Order of two Bloch levels at k = (1/2, 0, 1/2) in a body-centred tetragonal lattice with space group I4₁/a

A particle in the infinite continuum has H = −∇² + V, with

V = −1.5 C₁ − 0.5 C₂ + C₃
C₁ = cos x cos z + sin y sin z
C₂ = cos 2x − cos 2y
C₃ = sin(2x + y) sin z − cos(x − 2y) cos z

The coordinates are the phases bᵢ·r of the conventional cell's reciprocal basis, so ∇² = ∂x² + ∂y² + 1.5∂z², with energies in units of ħ²b₁²/2m. Reciprocal vectors G = (h, j, l) have integer entries with h + j + l even, and |G|² = h² + j² + 1.5l².

At Bloch vector k = (1/2, 0, 1/2), sector A is odd under (x, y, z) → (−x, −y, −z). Sector B is even under (−x, −y, −z). Bound their lowest levels, E_A and E_B, and Δ = E_B − E_A.

Bounds are rounded outwards (lower ones down, upper ones up), and each term in a sum's upper bound is rounded up. Percentages, and bounds on Δ for this V, come from the printed numbers.

Term by term V ≥ −(1.5×2 + 0.5×2 + 1×2) = −6, and subdividing the cell proves V ≥ v = −2.51.

Sector A has symmetrized waves of kinetic energy 0.625, 1.625, 1.625, …, of which 18 are needed.

function | kinetic energy t | mean square
f₁ = sin(x/2 + z/2) | 0.625 | 1/2
f₂ = sin(x/2 + y − z/2) | 1.625 | 1/2
f₃ = sin(x/2 − y − z/2) | 1.625 | 1/2
f₄ = sin(3x/2 − z/2) | 2.625 | 1/2
f₅ = sin(3x/2 + y + z/2) | 3.625 | 1/2
f₆ = sin(x/2 − 3z/2) | 3.625 | 1/2
f₇ = sin(x/2 + 2y + z/2) | 4.625 | 1/2
f₈ = sin(x/2 + y + 3z/2) | 4.625 | 1/2
f₉ = sin(x/2 − y + 3z/2) | 4.625 | 1/2
f₁₀ = sin(x/2 − 2y + z/2) | 4.625 | 1/2
f₁₁ = sin(3x/2 + 3z/2) | 5.625 | 1/2
f₁₂ = sin(5x/2 + z/2) | 6.625 | 1/2
f₁₃ = sin(3x/2 + y − 3z/2) | 6.625 | 1/2
f₁₄ = sin(3x/2 − 2y − z/2) | 6.625 | 1/2
f₁₅ = sin(5x/2 + y − z/2) | 7.625 | 1/2
f₁₆ = sin(x/2 − 2y − 3z/2) | 7.625 | 1/2
f₁₇ = sin(3x/2 − 2y + 3z/2) | 9.625 | 1/2
f₁₈ = sin(5x/2 + y + 3z/2) | 10.625 | 1/2

C₁f₁ = −(1/4) f₁ + (1/4) f₂ − (1/4) f₃ + (1/4) f₄ − (1/4) f₆ − (1/4) f₈ + (1/4) f₉ + (1/4) f₁₁
C₂f₁ = −(1/2) f₄ − (1/2) f₇ − (1/2) f₁₀ + (1/2) f₁₂
C₃f₁ = (1/4) f₅ + (1/4) f₁₀ − (1/4) f₁₃ − (1/4) f₁₄ + (1/4) f₁₅ + (1/4) f₁₆ − (1/4) f₁₇ − (1/4) f₁₈
Vf₁ = 0.375 f₁ − 0.375 f₂ + 0.375 f₃ − 0.125 f₄ + 0.25 f₅ + 0.375 f₆ + 0.25 f₇ + 0.375 f₈ − 0.375 f₉ + 0.5 f₁₀ − 0.375 f₁₁ − 0.25 f₁₂ − 0.25 f₁₃ − 0.25 f₁₄ + 0.25 f₁₅ + 0.25 f₁₆ − 0.25 f₁₇ − 0.25 f₁₈

So f₁ has energy θ = 0.625 + 0.375 = 1, and squared couplings (after normalization) w₂ = 0.375² = 0.140625, w₃ = 0.375² = 0.140625, w₄ = 0.125² = 0.015625, w₅ = 0.25² = 0.0625, w₆ = 0.375² = 0.140625, w₇ = 0.25² = 0.0625, w₈ = 0.375² = 0.140625, w₉ = 0.375² = 0.140625, w₁₀ = 0.5² = 0.25, w₁₁ = 0.375² = 0.140625, w₁₂ = 0.25² = 0.0625, w₁₃ = 0.25² = 0.0625, w₁₄ = 0.25² = 0.0625, w₁₅ = 0.25² = 0.0625, w₁₆ = 0.25² = 0.0625, w₁₇ = 0.25² = 0.0625 and w₁₈ = 0.25² = 0.0625. W = V − v is nonnegative with mean 2.885 in f₁, so Cauchy–Schwarz gives W ≥ |Wf₁⟩⟨Wf₁|/⟨f₁, Wf₁⟩ (Aronszajn). This rank-one term lifts the lowest level of −∇² + v from −1.885 to at least E, for any E between that and the next level, −0.885, at which Σ w/(t + v − E) ≤ 2.885²/(E + 1.885) − 2.885. At E = −0.94 the left side is 0.28125/0.055 + 0.015625/1.055 + 0.203125/2.055 + 0.59375/3.055 + 0.140625/4.055 + 0.1875/5.055 + 0.125/6.055 + 0.0625/8.055 + 0.0625/9.055 ≤ 5.114 + 0.015 + 0.099 + 0.195 + 0.035 + 0.038 + 0.021 + 0.008 + 0.007 = 5.532 and the right is at least 5.922, so E_A ≥ −0.94. V averages 0 in f₂, so f₁ + u f₂ has energy (1 − 0.75 u + 1.625 u²)/(1 + u²), and u = 0.47 gives E_A ≤ 0.83.

Sector B starts at t = 0.625, 1.625, 1.625, …, of which 18 are needed.

function | t | mean square
g₁ = cos(x/2 + z/2) | 0.625 | 1/2
g₂ = cos(x/2 + y − z/2) | 1.625 | 1/2
g₃ = cos(x/2 − y − z/2) | 1.625 | 1/2
g₄ = cos(3x/2 − z/2) | 2.625 | 1/2
g₅ = cos(3x/2 + y + z/2) | 3.625 | 1/2
g₆ = cos(x/2 − 3z/2) | 3.625 | 1/2
g₇ = cos(x/2 + 2y + z/2) | 4.625 | 1/2
g₈ = cos(x/2 + y + 3z/2) | 4.625 | 1/2
g₉ = cos(x/2 − y + 3z/2) | 4.625 | 1/2
g₁₀ = cos(x/2 − 2y + z/2) | 4.625 | 1/2
g₁₁ = cos(3x/2 + 3z/2) | 5.625 | 1/2
g₁₂ = cos(5x/2 + z/2) | 6.625 | 1/2
g₁₃ = cos(3x/2 + y − 3z/2) | 6.625 | 1/2
g₁₄ = cos(3x/2 − 2y − z/2) | 6.625 | 1/2
g₁₅ = cos(5x/2 + y − z/2) | 7.625 | 1/2
g₁₆ = cos(x/2 − 2y − 3z/2) | 7.625 | 1/2
g₁₇ = cos(3x/2 − 2y + 3z/2) | 9.625 | 1/2
g₁₈ = cos(5x/2 + y + 3z/2) | 10.625 | 1/2

C₁g₁ = (1/4) g₁ + (1/4) g₂ − (1/4) g₃ + (1/4) g₄ + (1/4) g₆ − (1/4) g₈ + (1/4) g₉ + (1/4) g₁₁
C₂g₁ = (1/2) g₄ − (1/2) g₇ − (1/2) g₁₀ + (1/2) g₁₂
C₃g₁ = −(1/4) g₅ − (1/4) g₁₀ + (1/4) g₁₃ − (1/4) g₁₄ + (1/4) g₁₅ − (1/4) g₁₆ − (1/4) g₁₇ − (1/4) g₁₈
Vg₁ = −0.375 g₁ − 0.375 g₂ + 0.375 g₃ − 0.625 g₄ − 0.25 g₅ − 0.375 g₆ + 0.25 g₇ + 0.375 g₈ − 0.375 g₉ − 0.375 g₁₁ − 0.25 g₁₂ + 0.25 g₁₃ − 0.25 g₁₄ + 0.25 g₁₅ − 0.25 g₁₆ − 0.25 g₁₇ − 0.25 g₁₈

Here θ = 0.625 − 0.375 = 0.25, and w₂ = 0.375² = 0.140625, w₃ = 0.375² = 0.140625, w₄ = 0.625² = 0.390625, w₅ = 0.25² = 0.0625, w₆ = 0.375² = 0.140625, w₇ = 0.25² = 0.0625, w₈ = 0.375² = 0.140625, w₉ = 0.375² = 0.140625, w₁₁ = 0.375² = 0.140625, w₁₂ = 0.25² = 0.0625, w₁₃ = 0.25² = 0.0625, w₁₄ = 0.25² = 0.0625, w₁₅ = 0.25² = 0.0625, w₁₆ = 0.25² = 0.0625, w₁₇ = 0.25² = 0.0625 and w₁₈ = 0.25² = 0.0625. Now W has mean 2.135, and E = −1.01 lies between −1.885 and −0.885. The sum is 0.28125/0.125 + 0.390625/1.125 + 0.203125/2.125 + 0.34375/3.125 + 0.140625/4.125 + 0.1875/5.125 + 0.125/6.125 + 0.0625/8.125 + 0.0625/9.125 ≤ 2.250 + 0.348 + 0.096 + 0.110 + 0.035 + 0.037 + 0.021 + 0.008 + 0.007 = 2.912, against 2.135²/0.875 − 2.135 ≥ 3.074, so E_B ≥ −1.01. V averages 0 in g₄, so g₁ + u g₄ has energy (0.25 − 1.25 u + 2.625 u²)/(1 + u²), and u = 0.25 gives E_B ≤ 0.10.

So far −1.84 ≤ Δ ≤ 1.04, which leaves the order open. Now let P project on a sector's n functions of least kinetic energy, listed above or not. Ritz's upper bound ignores the rest. Schur's lower bound keeps the couplings to them, but lowers V to −2.51 among them. Aronszajn's lowers W = V + 2.51 ≥ 0 to WP(PWP)⁻¹PW, and also bounds the second level, which Temple's inequality needs.

sector | n | Ritz (upper) | Schur | Aronszajn | Temple | (upper − best lower)/splitting | time
A | 1 | 1.00 | −1.06 | −0.94 | no bound | 428% | 3 ms
A | 3 | 0.53 | −0.24 | −0.09 | no bound | 137% | 3 ms
A | 7 | 0.39 | 0.07 | 0.12 | −1.03 | 60% | 3 ms
A | 17 | 0.254 | 0.215 | 0.217 | −0.034 | 8.2% | 4 ms
A | 41 | 0.2292 | 0.2245 | 0.2247 | 0.1727 | 0.99% | 7 ms
A | 91 | 0.225410 | 0.225322 | 0.225324 | 0.223437 | 0.019% | 19 ms
A | 202 | 0.22533232 | 0.22533170 | 0.22533171 | 0.22530931 | 0.00013% | 71 ms
B | 1 | 0.25 | −1.21 | −1.01 | no bound | 278% | 2 ms
B | 3 | 0.07 | −0.67 | −0.52 | −4.99 | 130% | 2 ms
B | 7 | −0.07 | −0.34 | −0.30 | −1.24 | 51% | 3 ms
B | 17 | −0.197 | −0.239 | −0.237 | −0.461 | 8.8% | 3 ms
B | 41 | −0.2257 | −0.2285 | −0.2284 | −0.2573 | 0.60% | 7 ms
B | 91 | −0.227917 | −0.228000 | −0.227999 | −0.229527 | 0.018% | 18 ms
B | 202 | −0.22799131 | −0.22799161 | −0.22799161 | −0.22800139 | 6.6×10⁻⁵% | 69 ms

Hence −0.45332393 ≤ Δ ≤ −0.45332302, and B is lower. Among all the levels at this k (uncertified), E_A is band 2 and E_B is band 1.

First-order perturbation theory gives Δ = −0.75. Second order gives 1 − 0.28125/1 − 0.015625/2 − 0.203125/3 − 0.59375/4 − 0.140625/5 − 0.1875/6 − 0.125/7 − 0.0625/9 − 0.0625/10 ≈ 0.404 for A, which is provably too high, by about 39% of |Δ|. For B it gives 0.25 − 0.28125/1 − 0.390625/2 − 0.203125/3 − 0.34375/4 − 0.140625/5 − 0.1875/6 − 0.125/7 − 0.0625/9 − 0.0625/10 ≈ −0.471, which is provably too low, by about 54% of |Δ|.

With λV in place of V, the two unrounded second-order sums predict Δ ≈ −0.75 λ − 0.125 λ².

λ | predicted | certified Δ
−1 | 0.625 | [0.407, 0.408]
0.25 | −0.195 | [−0.186, −0.185]
0.5 | −0.406 | [−0.333, −0.332]
1 | −0.875 | [−0.454, −0.453]
2 | −2.00 | [−0.474, −0.473]
4 | −5.00 | [−0.460, −0.459]